Building the Kantorovich potential of three electrons on 9 sites of a face-centred cubic lattice

A finite lattice model has three electrons, at most one per site. With coordinates in units of 1/√2, the sites are A (1,1,0), B (1,0,1), C (2,1,1), D (1,2,1), E (0,0,2), F (2,0,2), G (1,1,2), H (2,2,2), J (1,2,3). The Coulomb pair energy 60/r is rounded to w = 60, 42, 35, 30, 27 at squared distances r² = 1, 2, 3, 4, 5. The mean occupations are ρ = A 0.2, B 0.4, C 0.6, D 0.4, E 0.4, F 0.2, G 0.2, H 0.4, J 0.2. A plan is a mixture of configurations (lists of occupied sites) with these means, and V is the least mean repulsion of any plan. No quantum state with these occupations has less.

The pair energies are
   B  C  D  E  F  G  H  J
A 60 60 60 35 35 42 35 27
B    60 42 60 60 60 35 30
C       60 35 60 60 60 35
D          35 35 60 60 42
E             42 60 30 35
F                60 42 35
G                   60 60
H                      60

Given any potential u on the sites, call a configuration's repulsion minus its sum of u its net energy. If c is the lowest of the 84 net energies, averaging gives V ≥ c + Σ u_i ρ_i. Start from the Hartree potential Σ_{j≠i} w_ij ρ_j, rounded: u = A 133, B 133, C 129, D 130, E 105, F 134, G 164, H 125, J 112. The lowest is AFG, with c = 137 − 133 − 134 − 164 = −294, so V ≥ −294 + 383.2 = 89.2.

If every lowest configuration has at most k electrons in a set S, but ρ(S) > k, raising u on S by δ gains δ(ρ(S) − k), until a fuller configuration ties. Each step scans many sets for an S with a large gain. It lists the configurations that are lowest, then one that ties with them soonest and its present net energy.
1. S = ABCDE has ρ = 2 but gets 1 from AFG. ABG has 2 there, at 162 − 133 − 133 − 164 = −268, so δ = 26. Now u = (159, 159, 155, 156, 131, 134, 164, 125, 112), c = −320, V ≥ 115.2.
2. S = BCEFGHJ has ρ = 2.4 but gets 2 from ABG, AFG. BCJ has 3 there, at 125 − 159 − 155 − 112 = −301, so δ = 19. Now u = (159, 178, 174, 156, 150, 153, 183, 144, 131), c = −358, V ≥ 122.8.
3. S = CDFH has ρ = 1.6 but gets at most 1 from ABG, AFG, BCJ. BDF has 2 there, at 137 − 178 − 156 − 153 = −350, so δ = 8. Now u = (159, 178, 182, 164, 150, 161, 183, 152, 131), c = −366, V ≥ 127.6.
4. S = H has ρ = 0.4 but gets none from AFG, BCJ, BDF, CDE. AEH has 1 there, at 100 − 159 − 150 − 152 = −361, so δ = 5. Now u = (159, 178, 182, 164, 150, 161, 183, 157, 131), c = −366, V ≥ 129.6.
5. S = DGHJ has ρ = 1.2 but gets 1 from AEH, AFG, BCJ, BDF, CDE. BDG has 2 there, at 162 − 178 − 164 − 183 = −363, so δ = 3. Now u = (159, 178, 182, 167, 150, 161, 186, 160, 134), c = −369, V ≥ 130.2.
6. S = CFH has ρ = 1.2 but gets at most 1 from AEH, AFG, BCJ, BDF, BDG, BGH, CDE. AFH has 2 there, at 112 − 159 − 161 − 160 = −368, so δ = 1. Now u = (159, 178, 183, 167, 150, 162, 186, 161, 134), c = −370, V ≥ 130.4.

The lowest configurations can now be mixed into ρ, and such a plan attains the bound:
probability | configuration | repulsion | sum of u
0.4 | CDE | 60 + 35 + 35 = 130 | 500
0.2 | AFH | 35 + 35 + 42 = 112 | 482
0.2 | BCJ | 60 + 30 + 35 = 125 | 495
0.2 | BGH | 60 + 35 + 60 = 155 | 525
Hence V = 0.4·130 + 0.2·112 + 0.2·125 + 0.2·155 = 130.4, which is 61.36 below the mean field, Σ_{i<j} w_ij ρ_i ρ_j = 191.76. Relative to that 61.36, the gap was 67% initially, 25% after step 1, 4.6% after step 3 and 0.33% after step 5.

Since c doesn't depend on ρ, the same u is a tangent bound for every other density:
charge moved | tangent bound | exact | an optimal plan
0.2 from D to F | 130.4 − 0.2·5 = 129.4 | 129.8 | 0.4 CEH + 0.2 AFG + 0.2 BCJ + 0.2 BDF
0.2 from G to J | 130.4 − 0.2·52 = 120 | 121.2 | 0.2 AFH + 0.2 BCJ + 0.2 BDJ + 0.2 CDE + 0.2 CEH
0.2 from J to A | 130.4 + 0.2·25 = 135.4 | 136.4 | 0.4 CDE + 0.2 ABH + 0.2 AFH + 0.2 BCG
0.4 from H to E | 130.4 − 0.4·11 = 126 | 131.8 | 0.2 AEG + 0.2 BCE + 0.2 BCJ + 0.2 CDE + 0.2 DEF